A sum of squares for eight Majorana fermions with seven couplings

The γᵢ are Hermitian, with γᵢγⱼ + γⱼγᵢ = 2δᵢⱼ, and act on 16 states, of both fermion parities. A string is a Hermitian product such as iγ₁γ₂, and squares to 1. Enclose the lowest eigenvalue E₀ of
  (a) H = −iγ₂γ₈ − 4iγ₃γ₄ + iγ₄γ₅ − γ₁γ₂γ₆γ₈ − 3γ₂γ₄γ₅γ₇ − 3γ₂γ₄γ₆γ₈ + 2γ₂γ₆γ₇γ₈
  (b) H = iγ₂γ₈ − iγ₃γ₄ + iγ₄γ₅ + γ₁γ₂γ₆γ₈ − γ₂γ₄γ₅γ₇ + γ₂γ₄γ₆γ₈ − γ₂γ₆γ₇γ₈
  (c) H = 4iγ₂γ₈ + 3iγ₃γ₄ − 3iγ₄γ₅ + γ₁γ₂γ₆γ₈ − γ₂γ₄γ₅γ₇ − 2γ₂γ₄γ₆γ₈ + 4γ₂γ₆γ₇γ₈

Bounds are rounded outwards (lower ones down, upper ones up). Unless stated otherwise, percentages come from the rounded numbers as printed.

(a) Giving each term its own lowest eigenvalue, E₀ ≥ −15. The aim is to write the energy as a constant plus squares A†A, whose means cannot be negative. Take
  A₁ = 4 − 4iγ₃γ₄ + iγ₄γ₅ − γ₂γ₄γ₆γ₈ + 2iγ₂γ₃γ₅γ₇
    A₁†A₁ = 38 − 32iγ₃γ₄ + 8iγ₄γ₅ − 8γ₂γ₄γ₆γ₈ − 16γ₂γ₄γ₅γ₇ − 4γ₂γ₃γ₄γ₇ + 4iγ₃γ₄γ₅γ₆γ₇γ₈
  A₂ = 2 − 3γ₂γ₄γ₅γ₇ − γ₃γ₅ − iγ₂γ₃γ₆γ₈ − 2iγ₄γ₅γ₇γ₈
    A₂†A₂ = 19 − 12γ₂γ₄γ₅γ₇ + 6γ₂γ₃γ₄γ₇ − 6iγ₃γ₄γ₅γ₆γ₇γ₈ − 12iγ₂γ₈
  A₃ = 2 − 3γ₂γ₄γ₆γ₈ + γ₁γ₄ + 2γ₄γ₇
    A₃†A₃ = 18 − 12γ₂γ₄γ₆γ₈ − 6γ₁γ₂γ₆γ₈ + 12γ₂γ₆γ₇γ₈
Let W = 3A₁†A₁ + 2A₂†A₂ + 4A₃†A₃, and compare it with the energy term by term:
operator | coefficient in W | in 24H
iγ₂γ₈ | 2·(−12) = −24 | −24
iγ₃γ₄ | 3·(−32) = −96 | −96
iγ₄γ₅ | 3·8 = 24 | 24
γ₁γ₂γ₆γ₈ | 4·(−6) = −24 | −24
γ₂γ₄γ₅γ₇ | 3·(−16) + 2·(−12) = −72 | −72
γ₂γ₄γ₆γ₈ | 3·(−8) + 4·(−12) = −72 | −72
γ₂γ₆γ₇γ₈ | 4·12 = 48 | 48
γ₂γ₃γ₄γ₇ | 3·(−4) + 2·6 = 0 | 0
iγ₃γ₄γ₅γ₆γ₇γ₈ | 3·4 + 2·(−6) = 0 | 0
1 | 3·38 + 2·19 + 4·18 = 224 | 0
So 24H = W − 224. As ⟨W⟩ ≥ 0, E₀ ≥ −28/3 ≥ −9.3334.

For an upper bound, start from the uniform mixture with iγ₃γ₄ = iγ₆γ₇ = iγ₂γ₈ = 1. With c = cos θ and s = sin θ, U = exp(iθG/2) has U†PU = cP + i·sPG if P anticommutes with G. Apply U in turn for
  G = γ₄γ₅γ₇γ₈, c₁ = 15/17, s₁ = −8/17
  G = iγ₄γ₇, c₂ = 15/17, s₂ = −8/17
  G = iγ₁γ₇, c₃ = 24/25, s₃ = 7/25
Only products of the fixed strings have nonzero means in the starting state, so ⟨iγ₂γ₈⟩ = c₁ = 15/17, ⟨iγ₃γ₄⟩ = c₁c₂ = 225/289, ⟨iγ₄γ₅⟩ = 0, ⟨γ₁γ₂γ₆γ₈⟩ = c₂s₃ = 21/85, ⟨γ₂γ₄γ₅γ₇⟩ = −s₁c₃ = 192/425, ⟨γ₂γ₄γ₆γ₈⟩ = −s₂ = 8/17, ⟨γ₂γ₆γ₇γ₈⟩ = −c₂c₃ = −72/85. This gives ⟨H⟩ = −15/17 − 4·(225/289) − 21/85 − 3·(192/425) − 3·(8/17) + 2·(−72/85) ≤ −8.7047.

Hence −9.3334 ≤ E₀ ≤ −8.7047, a gap of 7.2% of the trial energy's depth below the spectrum's mean (at 0). Numerically (uncertified) E₀ ≈ −9.2360, so the upper bound has 85% of the slack. Of the unrounded lower bound's slack in the ground state, in shares rounded to add up, the squares in turn hold 39%, 8%, 53%.

(b) Term by term, E₀ ≥ −7. Take
  A₁ = 2 − 3γ₂γ₄γ₅γ₇ + 2iγ₄γ₅γ₇γ₈
    A₁†A₁ = 17 − 12γ₂γ₄γ₅γ₇ + 12iγ₂γ₈
  A₂ = 2 − 3γ₂γ₆γ₇γ₈ + 2γ₁γ₇ − γ₄γ₇
    A₂†A₂ = 18 − 12γ₂γ₆γ₇γ₈ + 12γ₁γ₂γ₆γ₈ + 6γ₂γ₄γ₆γ₈
  A₃ = 3 − 2iγ₃γ₄ + 2iγ₄γ₅ + γ₂γ₄γ₆γ₈
    A₃² = 18 − 12iγ₃γ₄ + 12iγ₄γ₅ + 6γ₂γ₄γ₆γ₈
Let W = A₁†A₁ + A₂†A₂ + A₃²:
operator | in W | in 12H
iγ₂γ₈ | 12 | 12
iγ₃γ₄ | −12 | −12
iγ₄γ₅ | 12 | 12
γ₁γ₂γ₆γ₈ | 12 | 12
γ₂γ₄γ₅γ₇ | −12 | −12
γ₂γ₄γ₆γ₈ | 6 + 6 = 12 | 12
γ₂γ₆γ₇γ₈ | −12 | −12
1 | 17 + 18 + 18 = 53 | 0
So 12H = W − 53. Thus E₀ ≥ −53/12 ≥ −4.4167.

For an upper bound, start from the uniform mixture with iγ₃γ₄ = iγ₆γ₇ = 1, iγ₂γ₈ = −1. Apply U in turn for
  G = iγ₁γ₇, c₁ = 21/29, s₁ = 20/29
  G = iγ₃γ₅, c₂ = 21/29, s₂ = 20/29
  G = γ₄γ₅γ₇γ₈, c₃ = 12/13, s₃ = 5/13
  G = iγ₄γ₇, c₄ = 24/25, s₄ = −7/25
Then ⟨iγ₂γ₈⟩ = −c₃ = −12/13, ⟨iγ₃γ₄⟩ = c₂c₃c₄ = 6048/9425, ⟨iγ₄γ₅⟩ = −s₂c₄ = −96/145, ⟨γ₁γ₂γ₆γ₈⟩ = −s₁c₃ = −240/377, ⟨γ₂γ₄γ₅γ₇⟩ = s₃ = 5/13, ⟨γ₂γ₄γ₆γ₈⟩ = c₁s₄ = −147/725, ⟨γ₂γ₆γ₇γ₈⟩ = c₁c₄ = 504/725. This gives ⟨H⟩ = −12/13 − 6048/9425 − 96/145 − 240/377 − 5/13 − 147/725 − 504/725 ≤ −4.1459.

Hence −4.4167 ≤ E₀ ≤ −4.1459, a gap of 6.5% of the trial energy's depth below the spectrum's mean (at 0). Numerically E₀ ≈ −4.2797, so the lower bound has 51% of the slack. The squares hold 64%, 18%, 18%.

(c) Term by term, E₀ ≥ −18. Take
  A₁ = 4γ₂γ₄γ₆γ₈ − 4iγ₄γ₆ − γ₅γ₆γ₇γ₈
    A₁² = 33 + 32iγ₂γ₈ − 8γ₂γ₄γ₅γ₇
  A₂ = 4γ₂γ₄γ₅γ₇ + 3iγ₂γ₇ − 3iγ₂γ₃γ₅γ₇ − γ₅γ₆γ₇γ₈
    A₂†A₂ = 35 − 24iγ₄γ₅ + 24iγ₃γ₄ − 8γ₂γ₄γ₆γ₈
  A₃ = 4 + 4γ₂γ₆γ₇γ₈ − γ₁γ₇ − γ₄γ₇
    A₃†A₃ = 34 + 32γ₂γ₆γ₇γ₈ + 8γ₁γ₂γ₆γ₈ − 8γ₂γ₄γ₆γ₈
Let W = A₁² + A₂†A₂ + A₃†A₃:
operator | in W | in 8H
iγ₂γ₈ | 32 | 32
iγ₃γ₄ | 24 | 24
iγ₄γ₅ | −24 | −24
γ₁γ₂γ₆γ₈ | 8 | 8
γ₂γ₄γ₅γ₇ | −8 | −8
γ₂γ₄γ₆γ₈ | −8 − 8 = −16 | −16
γ₂γ₆γ₇γ₈ | 32 | 32
1 | 33 + 35 + 34 = 102 | 0
So 8H = W − 102. Thus E₀ ≥ −51/4 = −12.75.

For an upper bound, start from the uniform mixture with iγ₃γ₄ = iγ₆γ₇ = iγ₂γ₈ = −1. Apply U in turn for
  G = iγ₃γ₅, c₁ = 21/29, s₁ = 20/29
  G = iγ₄γ₇, c₂ = 40/41, s₂ = −9/41
  G = iγ₁γ₇, c₃ = 40/41, s₃ = −9/41
Then ⟨iγ₂γ₈⟩ = −1, ⟨iγ₃γ₄⟩ = −c₁c₂ = −840/1189, ⟨iγ₄γ₅⟩ = s₁c₂ = 800/1189, ⟨γ₁γ₂γ₆γ₈⟩ = c₂s₃ = −360/1681, ⟨γ₂γ₄γ₅γ₇⟩ = 0, ⟨γ₂γ₄γ₆γ₈⟩ = −s₂ = 9/41, ⟨γ₂γ₆γ₇γ₈⟩ = −c₂c₃ = −1600/1681. This gives ⟨H⟩ = 4·(−1) + 3·(−840/1189) − 3·(800/1189) − 360/1681 − 2·(9/41) + 4·(−1600/1681) ≤ −12.5983.

Hence −12.75 ≤ E₀ ≤ −12.5983, a gap of 1.2% of the trial energy's depth below the spectrum's mean (at 0). Numerically E₀ ≈ −12.6938, so the upper bound has 63% of the slack. The squares hold 33%, 53%, 14%.